Free energy of the hard-core lattice gas on the prismatic pentagonal lattice

The infinite prismatic pentagonal lattice has sites A, B and C in each cell (x,y). The bonds are A–B, A–B(−1,0), A–C(0,−1), B–C, C–C(1,0) and their translates, where a bare letter means cell 0. Each site holds n = 0 or 1 particles. The Boltzmann weight has a factor (1 − nᵢnⱼ) for each bond and 8^nᵢ for each site. Z sums these weights on a box of N sites with free boundaries. Bound p = lim (ln Z)/N, which is −βf per site.

Bounds are rounded outwards (lower ones down, upper ones up). Gaps and percentages come from the printed numbers.

Give the states 0, 1 independent probabilities (1, 0) on A and C; (1/9, 8/9) on B, which breaks no exclusion. By Gibbs–Bogoliubov, p is at least any state's entropy plus its mean log weight, here 0.1163 + (8/27) ln 8, so p ≥ 0.7324.

Order the sites by y, then x, then letter, and write the weight as a product of one factor W per site, which depends on that site and on a few earlier ones, its shield. Summing over the last site turns its W into a number R(shield), and so on backwards, so each site multiplies Z by between min R and max R. Moving a positive factor from some sites in one W to their translates in another leaves p unchanged, and can make R more even. Each site is numbered 0, and its shield 1, 2, … is the first k of its list, but always includes those before the semicolon, with which it interacts.
A: B(−1,0), C(0,−1); C(−1,0), C(1,−1), C(2,−1), C(3,−1), C(4,−1), C(−2,0), C(5,−1), C(−3,0), C(6,−1), C(−4,0)
B: A; C(−1,0), C(1,−1), C(2,−1), C(3,−1), C(4,−1), C(−2,0), C(5,−1), C(−3,0), C(6,−1), C(−4,0), C(7,−1)
C: B, C(−1,0); C(2,−1), C(1,−1), C(3,−1), C(4,−1), C(−2,0), C(5,−1), C(−3,0), C(6,−1), C(−4,0), C(7,−1)
States that break an exclusion within the shield cannot occur, and are left out.

With nothing moved, only the sites that interact with site 0 matter.
A: W = (1 − n₀n₁)(1 − n₀n₂) · 8^n₀, so R(00) = 1 + 8 = 9, R(01) = R(10) = R(11) = 1.
B: W = (1 − n₀n₁) · 8^n₀, so R(0) = 1 + 8 = 9, R(1) = 1.
C: W = (1 − n₀n₁)(1 − n₀n₂) · 8^n₀, so R(00) = 1 + 8 = 9, R(01) = R(10) = R(11) = 1.
Hence 1 × 1 × 1 ≤ e^(3p) ≤ 9 × 9 × 9, and 0.000 ≤ p ≤ 2.198.

At k = 1, move factors from 1 of A to 0 of B; 2 of A to 0 of C; 1 of B to 0 of A; 1 of C to 0 of B and 2 of C to 0 of C.
A: W = (1 − n₀n₁)(1 − n₀n₂) · 8^n₀ · (9/5)^(n₁ + n₂) · (2/7)^n₀, so R(00) = 1 + 16/7 = 23/7, R(01) = R(10) = 9/5, R(11) = 81/25.
B: W = (1 − n₀n₁) · 8^n₀ · (5/9)^(2n₀) · (7/2)^n₁, so R(0) = 1 + 200/81 = 281/81, R(1) = 7/2.
C: W = (1 − n₀n₁)(1 − n₀n₂) · 8^n₀ · (5/9)^(2n₀ − n₁ − n₂), so R(00) = 1 + 200/81 = 281/81, R(01) = R(10) = 9/5, R(11) = 81/25.
Hence 9/5 × 281/81 × 9/5 ≤ e^(3p) ≤ 23/7 × 7/2 × 281/81, and 0.806 ≤ p ≤ 1.229.

Next, arbitrary moved factors are optimized for each side separately, the lower one by a local search. The upper bound is then the Markov entropy decomposition, which replaces the entropy per site by that of a site given its shield. Gaps are relative to Δ ≈ 1.02, the midpoint of the best bounds.
k | shield states | p ≥ | p ≤ | gap/Δ | time
1 | 10 | 0.960 | 1.216 | 25% | 0.2 s
2 | 12 | 0.960 | 1.177 | 21% | 0.2 s
3 | 22 | 0.965 | 1.082 | 11% | 0.3 s
4 | 33 | 1.010 | 1.034 | 2.4% | 0.3 s
6 | 88 | 1.015 | 1.032 | 1.7% | 0.3 s
8 | 221 | 1.0204 | 1.0242 | 0.37% | 0.5 s
10 | 588 | 1.02157 | 1.02247 | 0.088% | 2 s
12 | 1,530 | 1.02183 | 1.02209 | 0.025% | 11 s

Adding C(1,−1) for A, C(2,−1) for B and C(1,−1) for C at k = 4 divides the gap by 4.9, while adding C(−1,0) for B at k = 2 removes 15% of it. The Bethe approximation, 1.0497, lies 2.7% of Δ above the best upper bound. At k = 10, the upper bound is 2.198 with nothing moved, 1.2156 with one-site factors, 1.0341 with pairs, 1.02308 with triples and 1.02247 with four-site factors, as with all factors.

The local distribution that attains the k = 12 upper bound has, uncertified, ⟨nᵢ⟩ = 0.333, against 0.296 in the product state. With the weight 8^(nᵢ) changed to w^(nᵢ), the bounds on p are these.
w | product state ≥ | k = 10 ≥ | k = 10 ≤
3 | 0.462 | 0.71336 | 0.71349
5 | 0.597 | 0.86932 | 0.86971
6 | 0.648 | 0.92748 | 0.92803
8 | 0.732 | 1.02157 | 1.02247
10 | 0.799 | 1.0963 | 1.0976
15 | 0.923 | 1.2357 | 1.2378